An exciton moving across a magnetic field

An electron and a hole with mass ratio m_h/m_e = 4 have pseudomomentum K = 0.5 across a field B = 0.5, which puts their guiding centres K/B = 1 apart. In units with reduced mass and Coulomb coupling 1, their relative motion has H = ½(p + A)² + 0.02(x − 1)² + 0.02y² − 1/r, with A = (−0.15y, 0.15x, 0). Enclose E, the lowest level with even parity under z → −z, in the 3D continuum.

Bounds, including intermediate ones, are rounded outwards (lower ones down, upper ones up), and each ε up to which W ≥ 0 is proved is rounded down. Gaps and percentages come from the printed numbers.

Expanded, H = H₀ − 1/r with H₀ = ½p² + 0.03125ρ² − 0.04x + 0.15L_z + 0.02, where ρ² = x² + y². Its normal modes have Ω⁴ − 0.17Ω² + 0.0016 = 0, or Ω = 0.1 and 0.4, and motion along z is free. So its spectrum in the sector starts at E₀ = 0.25.

By the diamagnetic inequality, 0.48(p + A)² − 1/r ≥ −0.5/0.96. The rest of H is at least 0.0404, so E ≥ −0.4805. Giving 0.29p² to the attraction puts its level n = 1 at −0.5/0.58. Then H₀ − 0.29p² has Ω⁴ − 0.0975Ω² + 1.406e-5 = 0, or Ω = 0.01202 and 0.3120; and a classical minimum of −0.0696, so it's at least 0.0924. Together, E ≥ −0.7697. From above, the trial function e^(−λr) with nℓ, m = 1s, 0 has ⟨H⟩ = 0.5λ² − λ + 0.02 + 0.0625/λ², and λ = 1.1 gives E ≤ −0.4233.

To prove E ≥ ε, show that H − ε has no negative eigenvalue. For a share t of the kinetic energy, write H − ε = [t(p² + λ²)/2 − 1/r] + W. The bracket is diagonal in the Sturmians, which are Coulomb functions with the common exponent λ and ⟨1/r⟩ = 1. Its entries are tλn − 1, with n = radial nodes + ℓ + 1, so only the first few are negative. If W ≥ 0, then W ≥ WP(PWP)⁻¹PW for any projector P (Aronszajn), and with P on a few Sturmians that leaves a finite matrix. For one function φ, with w = ⟨s, Wφ⟩ on each Sturmian s, the determinant changes sign, so that one negative eigenvalue is lifted, if ⟨φ, Wφ⟩ + Σw²/(tλn − 1) < 0. Sturmians left out of a table have w = 0.

Take t = 0.61, λ = 1.2 and ε = −0.441. Then H₀ − 0.305p² has Ω⁴ − 0.09375Ω² + 3.51563e-6 = 0, or Ω = 0.00612495 and 0.306125; and a classical minimum of −0.1464, so it's at least 0.0097249. That is at least ε + tλ²/2 = −0.0018, so W ≥ 0. For the single Sturmian φ with nℓ, m = 1s, 0, which L_z annihilates,
  Wφ = [0.468/r − 0.259 + 0.03125ρ² − 0.04x]φ.
The table has each operator's element between s and φ at λ = 1. By scaling, w is their sum with the weights −0.259/1.2 ≈ −0.215833, 0.03125/1.2³ ≈ 0.0180845 and −0.04/1.2² ≈ −0.0277778, plus 0.468 for s = φ.
s (nℓ, m) | overlap | ρ² | x | w | tλn − 1 | w²/(tλn − 1)
1s, 0 | 1 | 2 | 0 | 0.28834 | −0.268 | −0.31022
2s, 0 | −√2/2 | −3√2 | 0 | 0.075891 | 0.464 | 0.012413
2p, 1 | 0 | 0 | −1 | 0.027778 | 0.464 | 0.00166
2p, −1 | 0 | 0 | 1 | −0.027778 | 0.464 | 0.00166
3s, 0 | 0 | 2√3 | 0 | 0.062647 | 1.196 | 0.0032815
3p, 1 | 0 | 0 | 1/2 | −0.013889 | 1.196 | 1.61e-4
3p, −1 | 0 | 0 | −1/2 | 0.013889 | 1.196 | 1.61e-4
3d, 0 | 0 | −√6 | 0 | −0.044298 | 1.196 | 0.00164
4s, 0 | 0 | −1 | 0 | −0.018085 | 1.928 | 1.70e-4
4d, 0 | 0 | 1 | 0 | 0.018085 | 1.928 | 1.70e-4
The last column and ⟨φ, Wφ⟩ = 0.28834 add up to −5.6e-4 < 0. That lifts the bracket's only negative entry, so E ≥ −0.441.

A mixture φ = Σ c·s does better, at t = 0.51, λ = 1.5 and ε = −0.432. Then H₀ − 0.255p² has Ω⁴ − 0.10625Ω² + 6.602e-5 = 0, or Ω = 0.025 and 0.325; and a classical minimum of −0.02825, so it's at least 0.14675. That covers ε + tλ²/2 = 0.14175. With ⟨X⟩ for ⟨s, Xφ⟩ at λ = 1.5,
  w = ⟨s, Wφ⟩ = 0.735·n·c − 0.673⟨1⟩ + 0.03125⟨ρ²⟩ − 0.04⟨x⟩, as L_z annihilates φ.
s (nℓ, m) | c | ⟨1⟩ | ⟨ρ²⟩ | ⟨x⟩ | w | tλn − 1 | w²/(tλn − 1)
1s, 0 | 5 | 3.8047 | 4.2200 | 0 | 1.2463 | −0.235 | −6.6096
2s, 0 | −1 | −3.69036 | −10.4335 | 0 | 0.68757 | 0.53 | 0.89199
2p, 1 | 0 | 0 | 0 | −3.1650 | 0.12660 | 0.53 | 0.0302
2p, −1 | 0 | 0 | 0 | 3.1650 | −0.12660 | 0.53 | 0.0302
3s, 0 | 0 | 0.81650 | 10.938 | 0 | −0.20769 | 1.295 | 0.0333
3p, 1 | 0 | 0 | 0 | 2.3682 | −0.094728 | 1.295 | 0.00693
3p, −1 | 0 | 0 | 0 | −2.3682 | 0.094728 | 1.295 | 0.00693
3d, 0 | 0 | 0 | −6.1949 | 0 | −0.19359 | 1.295 | 0.0289
4s, 0 | 0 | 0 | −5.2527 | 0 | −0.16415 | 2.06 | 0.0131
4p, 1 | 0 | 0 | 0 | −0.49690 | 0.019876 | 2.06 | 1.92e-4
4p, −1 | 0 | 0 | 0 | 0.49690 | −0.019876 | 2.06 | 1.92e-4
4d, 0 | 0 | 0 | 3.9956 | 0 | 0.12486 | 2.06 | 0.00757
5s, 0 | 0 | 0 | 0.93697 | 0 | 0.029280 | 2.825 | 3.03e-4
5d, 0 | 0 | 0 | −0.78393 | 0 | −0.024498 | 2.825 | 2.12e-4
Here Σ cw = 5.544 and the last column sums to −5.560. Their total is negative, so E ≥ −0.432.

Now P takes all Sturmians with n ≤ N. The upper bound is Rayleigh–Ritz's in the same shells, with its own λ, and both are checked in interval arithmetic.
N | functions | λ | t | lower | upper | gap/binding | seconds, given λ
1 | 1 | 1.2 | 0.61 | −0.441 | −0.4233 | 0.026 | 0.01
2 | 4 | 1.4 | 0.55 | −0.4307 | −0.4273 | 0.0050 | 0.01
3 | 10 | 1.2 | 0.6 | −0.42953 | −0.42896 | 8.4e-4 | 0.01
5 | 35 | 1.2 | 0.6 | −0.429252 | −0.4292318 | 3.0e-5 | 0.02
7 | 84 | 1.5 | 0.51 | −0.42923946 | −0.42923870 | 1.1e-6 | 0.04
10 | 220 | 1.5 | 0.51 | −0.4292390163 | −0.4292390107 | 8.2e-9 | 0.2
The binding energy obeys 0.6792390107 ≤ E₀ − E ≤ 0.6792390163, and relative gaps use its lower end. The earlier lower bounds fall short of the best upper one by 7.5% (diamagnetic inequality), 50% (shared kinetic energy), 1.7% (one-function projection) and 0.41% (mixture).

Perturbation theory from −1/2 adds 0.0825 at first order, and −0.013997 (ℓ = 0), −0.0036 (ℓ = 1) and −5/1536 (ℓ = 2) at second order. Its total, −0.43835, is below the best lower bound by 1.3% of the binding energy.

Keeping only the lowest angular momenta, at N = 5 and the same λ, with t searched afresh:
max ℓ | its weight in ψ at N = 10 (uncertified) | lower | upper
0 | 0.9947 | −0.4327 | −0.4259
1 | 0.0037 | −0.43014 | −0.4280
2 | 0.0015 | −0.429280 | −0.429194
3 | 2.8e-5 | −0.429260 | −0.429220

At N = 5 and λ = 1.2, a small t leaves more Sturmians with tλn < 1, and a large t makes W ≥ 0 fail sooner:
t | 1/(tλ) | W ≥ 0 is proved up to ε = | lower
0.06 | 13.9 | 0.1984 | none found
0.1 | 8.33 | 0.1638 | none found
0.3 | 2.78 | −0.0132 | −0.429290
0.6 | 1.39 | −0.3819 | −0.429252
0.61 | 1.37 | −0.429476 | −0.429476

The best Ritz function's moments (uncertified), with the first trial's in brackets, are ⟨1/r⟩ ≈ 1.08 (1.10), ⟨x²⟩ ≈ 0.769 (0.826), ⟨y²⟩ ≈ 0.750 (0.826), ⟨z²⟩ ≈ 0.882 (0.826), ⟨x⟩ ≈ 0.102 (0) and ⟨L_z⟩ ≈ −0.00179 (0).

Other levels, bounded the same way:
sector | level | lower | upper | level − E ≥ | ≤
odd in z | 1 | 0.03393 | 0.03396 | 0.46316 | 0.46320

The sector's lowest level of H + gx is concave in g, and its slope is the mean ⟨x⟩. So the chords between lower bounds at ±g and E ≤ −0.4292390107 enclose that mean.
g | lower at g | lower at −g | mean ≥ | ≤
0.01 | −0.4283479184 | −0.4303932465 | 0.089 | 0.116
0.001 | −0.4291381618 | −0.4293425010 | 0.1008 | 0.1035
0.0001 | −0.4292288126 | −0.4292492463 | 0.10198 | 0.10236
The exciton's velocity is dE/dK = 0.08·(1 − ⟨x⟩), so 0.071811 ≤ dE/dK ≤ 0.071842, against 0.08 without the field.